Positive kernels for the spin-1 chain with Ising couplings 1/r², a transverse field, single-ion anisotropy and short-range Ising bonds

Each site n ∈ ℤ has a spin Sₙ of length 1 (ħ = 1), and

H = Σₙ Σᵣ J(r) SˣₙSˣₙ₊ᵣ + Σₙ [−2 Sᶻₙ + 0.5 (Sᶻₙ)² − 0.5 SˣₙSˣₙ₊₁],

with J(r) = 1/r² for every r ≥ 1. Bound the ground-state energy per site, e, with no cut-off on the range.

Bounds are rounded outwards (lower ones down, upper ones up), and each term of a lower bound is rounded down. Gaps and percentages come from the printed numbers.

For a block of ℓ adjacent spins with total spin T, let Q(ℓ) = (Tˣ)² ≥ 0. Summed over positions, it holds each pair at distance r < ℓ with weight 2(ℓ − r), and each (Sˣₙ)² with weight ℓ. Since J = 1, 1/4, 1/9, 1/16, 1/25, 1/36, … is convex, the numbers a(ℓ) = [J(ℓ − 1) − 2J(ℓ) + J(ℓ + 1)]/2 are positive: a(4) = 47/3600, a(5) = 37/7200, a(6) ≈ 0.00243, a(7) ≈ 0.00129, …. Per site, the sum of a(ℓ)Q(ℓ) over ℓ ≥ 4 is ½G(0) (Sˣₙ)² + Σᵣ G(r) SˣₙSˣₙ₊ᵣ, where G equals J for r ≥ 3 and continues inwards along a straight line, G(2) = 23/144, G(1) = 5/24 and G(0) = 37/144. G is called a positive kernel because this operator is nonnegative.

Taking that operator out of H leaves J − G = 19/24 at r = 1 and 13/144 at r = 2, the short-range terms, and the self-energy −(37/288) (Sˣₙ)². This is the sum of the translates of

K = (7/48) (Sˣ₁Sˣ₂ + Sˣ₂Sˣ₃) + (13/144) Sˣ₁Sˣ₃ − (2/3) (Sᶻ₁ + Sᶻ₂ + Sᶻ₃) + (1/6) [(Sᶻ₁)² + (Sᶻ₂)² + (Sᶻ₃)²] − (37/864) [(Sˣ₁)² + (Sˣ₂)² + (Sˣ₃)²],

and so at least K's lowest level per site. The sectors of K begin at −1.5780 for even parity of the number of steps down from all spins up and −1.180 for odd. So e ≥ −1.578.

A matrix-product state of bond dimension 24, with blocks of over 49 spins bounded piecewise by Cauchy–Schwarz, gives e ≤ −1.520. It has ⟨Q(4)⟩ = 1.56, ⟨Q(5)⟩ = 1.89, ⟨Q(6)⟩ = 2.22, ⟨Q(7)⟩ = 2.55 and ⟨Q(12)⟩ = 4.17. Its Σ a(ℓ)⟨Q(ℓ)⟩ over 4 ≤ ℓ ≤ 49 is 0.048, which is 83% of the gap from −1.520 down to −1.578.

Using only blocks with ℓ ≥ 6 gives G(0), …, G(4) ≈ 0.1011, 0.0889, 0.0767, 0.0644, 0.0522, so J − G ≈ 0.9111, 0.1733, 0.0467, 0.0103. Sharing each remaining term unevenly among its copies on five spins gives

K = 0.045 Sˣ₁Sˣ₂ + 0.17 Sˣ₂Sˣ₃ + 0.1611 Sˣ₃Sˣ₄ + 0.035 Sˣ₄Sˣ₅ + 0.065 Sˣ₁Sˣ₃ + 0.0433 Sˣ₂Sˣ₄ + 0.065 Sˣ₃Sˣ₅ + 0.02 Sˣ₁Sˣ₄ + 0.0267 Sˣ₂Sˣ₅ + 0.0103 Sˣ₁Sˣ₅ − 0.035 Sᶻ₁ − 0.43 Sᶻ₂ − 1.21 Sᶻ₃ − 0.275 Sᶻ₄ − 0.05 Sᶻ₅ + 0.035 (Sᶻ₁)² + 0.15 (Sᶻ₂)² + 0.19 (Sᶻ₃)² + 0.1 (Sᶻ₄)² + 0.025 (Sᶻ₅)² + 0.005 (Sˣ₁)² − 0.01 (Sˣ₂)² − 0.0456 (Sˣ₃)².

The sectors of K begin at −1.5416 for even parity and −1.5410 for odd. So e ≥ −1.5416 − 0.0003 (rounding of the couplings) = −1.5419.

Below, couplings that fit in a cluster are bounded by minimizing over density matrices with equal left and right marginals. The longer ones are each set to their least value, −J(r), or absorbed in a kernel that equals J at those distances. It is the straight line, or an optimized one that may hold any squares of weighted sums of 25 adjacent spins. A gap is the distance to −1.520 as a fraction of that bound's depth below the infinite-temperature energy of 1/3.

spins | ΣJ beyond the cluster | bond by bond | gap | straight line | gap | optimized | gap | its time
3 | 0.39 | −1.934 | 22% | −1.578 | 3.1% | −1.567 | 2.5% | 0.05 s
4 | 0.28 | −1.816 | 16% | −1.553 | 1.8% | −1.547 | 1.5% | 0.1 s
5 | 0.22 | −1.750 | 12% | −1.5416 | 1.2% | −1.537 | 0.92% | 2 s

Altogether −1.537 ≤ e ≤ −1.520. The lower bound comes from the table's optimized entry for five spins, by a separate certificate that is not printed. On five spins the optimized kernel leaves a gap of 0.017, 14 times smaller than the 0.230 from bounding far bonds one by one. The kernels there, and the uncertified means of SˣₙSˣₙ₊ᵣ, are:

r | J | straight-line G | optimized G | mean with the optimized G | in the trial state
0 | – | 0.101 | 0.070 | – | –
1 | 1.0 | 0.089 | 0.059 | −0.065 | −0.069
2 | 0.25 | 0.077 | 0.050 | −0.019 | −0.020
3 | 0.11 | 0.064 | 0.045 | −0.019 | −0.002
4 | 0.063 | 0.052 | 0.043 | −0.065 | −0.002